31 particles with the Gaussian core exp(−4r²) in a periodic 3D cell

31 identical classical particles lie in a periodic cell of volume 31, which is a cube. They and their images interact by v(r) = exp(−4r²). Enclose e₀, the least value of the energy per particle e.

Bounds are rounded outwards (lower ones down, upper ones up). Gaps come from the printed bounds.

The edges are 3.141, 3.141, 3.141, and the wave exp(2πik·x) with indices (n₁ n₂ n₃) has k² = q/9.868, where q = n₁² + n₂² + n₃². Take Ewald's split v = s + w with s = v and w = 0, as this Gaussian is narrow, and let a hat denote the Fourier transform. Then e = b + ½ Σ s(r) + ½ Σ m ŵ(k). The first sum is over a particle's partners and images, averaged over particles, and the second over k ≠ 0, with m = |Σ exp(2πik·x)|²/961. The constant is b = [ŵ(0) − w(0)]/2 = 0. Both sums are nonnegative, so e₀ ≥ 0.

A Bravais lattice fits if its reciprocal basis has integer indices with determinant ±31. The best found are:
basis | q | first three r (partners) | ½ Σ s | e, at most
(1 0 3) (1 −3 1) (3 2 0) | 10, 11, 13 | 0.982 (2), 1.115 (2), 1.16 (2) | 0.0446 | 0.0446
(1 2 2) (3 −1 1) (0 2 −3) | 9, 11, 13 | 0.961 (2), 1.077 (2), 1.101 (2) | 0.0504 | 0.0504
(2 2 −1) (3 −1 1) (0 3 2) | 9, 11, 13 | 0.961 (2), 1.018 (2), 1.19 (2) | 0.0512 | 0.0512
(1 0 3) (3 −1 0) (1 3 −1) | 10, 10, 11 | 0.967 (2), 1.043 (2), 1.063 (2) | 0.05195 | 0.0520
The best of 304 numerical descents is lower by 0.0031. A particle's nearest partners average 1.55 at 1.07, 9.29 at 1.10–1.13 and 0.77 at 1.15, and its verified energy gives e₀ ≤ 0.0415.

Following Delsarte and Yudin, move a function g(x) = Σ g_k cos(2πk·x)/31 from the first sum to the second. Both stay nonnegative if g lies below s summed over images and g_k ≥ −ŵ(k), and the bound rises by [g₀ − g(0)]/2. Linear programs find g, and Taylor bounds on boxes prove the inequality. Gaps are relative to the 0.0415 between b and the upper bound. The relaxed (dual) optimum can give an unused wave an impossible m ≤ −0.002, and the first with k² < 5.5 is named.
q up to | waves | lower bound | gap | violated | seconds
3 | 26 | 0.0047 | 89% | m(2 0 0) = −0.75 | 0.1
6 | 80 | 0.0317 | 24% | m(2 2 0) = −0.15 | 0.4
12 | 178 | 0.0366 | 12% | m(3 2 2) = −0.057 | 0.6
24 | 484 | 0.0373 | 10% | m(4 3 0) = −0.071 | 2.1
36 | 924 | 0.0377 | 9.2% | m(6 1 1) = −0.0023 | 2.1
48 | 1364 | 0.0378 | 8.9% | m(7 1 1) = −0.033 | 2.8
So 0.0378 ≤ e₀ ≤ 0.0415.

Some waves of the best certificate, with m averaged over those related by symmetry (uncertified; 0 means zero within the solvers' tolerance):
indices | number | q | k | g_k | m, relaxed | m, trial
(1 0 0) | 6 | 1 | 0.318 | 0.171 | 0 | 0.0003
(1 1 0) | 12 | 2 | 0.450 | 0.117 | 0 | 0.00046
(1 1 1) | 8 | 3 | 0.551 | 0.0777 | 0 | 0.00098
(2 0 0) | 6 | 4 | 0.637 | 0.0527 | 0 | 0.00095
(2 1 0) | 24 | 5 | 0.712 | 0.0316 | 0 | 0.0010
(2 1 1) | 24 | 6 | 0.780 | 0.0187 | 0 | 0.0018
(2 2 0) | 12 | 8 | 0.900 | 0.0039 | 0 | 0.0010
(2 2 1) | 24 | 9 | 0.955 | 0.0021 | 0 | 0.0024
(3 0 0) | 6 | 9 | 0.955 | 0.0013 | 0 | 0.0062
(3 1 0) | 24 | 10 | 1.007 | 0.00031 | 0 | 0.0019
(3 1 1) | 24 | 11 | 1.056 | 0 | 0.11 | 0.0012
(2 2 2) | 8 | 12 | 1.103 | 0 | 0.064 | 0.99
(3 2 0) | 24 | 13 | 1.148 | 0 | 0.21 | 0.0010
(3 2 1) | 48 | 14 | 1.191 | 0 | 0.094 | 0.00053
(4 0 0) | 6 | 16 | 1.273 | 0 | 0.21 | 0.99
(3 2 2) | 24 | 17 | 1.313 | 8.3×10⁻⁶ | 0 | 0.0002
(4 1 0) | 24 | 17 | 1.313 | 0.00064 | 0 | 0.00037
Over all waves, and from unrounded values, the trial's ½ Σ (ŵ + g_k) m is 59% of the gap, with 11% from (2 1 1), and its pairs' s − g is the rest.

The infinite fcc crystal has e = 0.0390. That lies within the enclosure, so no frustration is proved.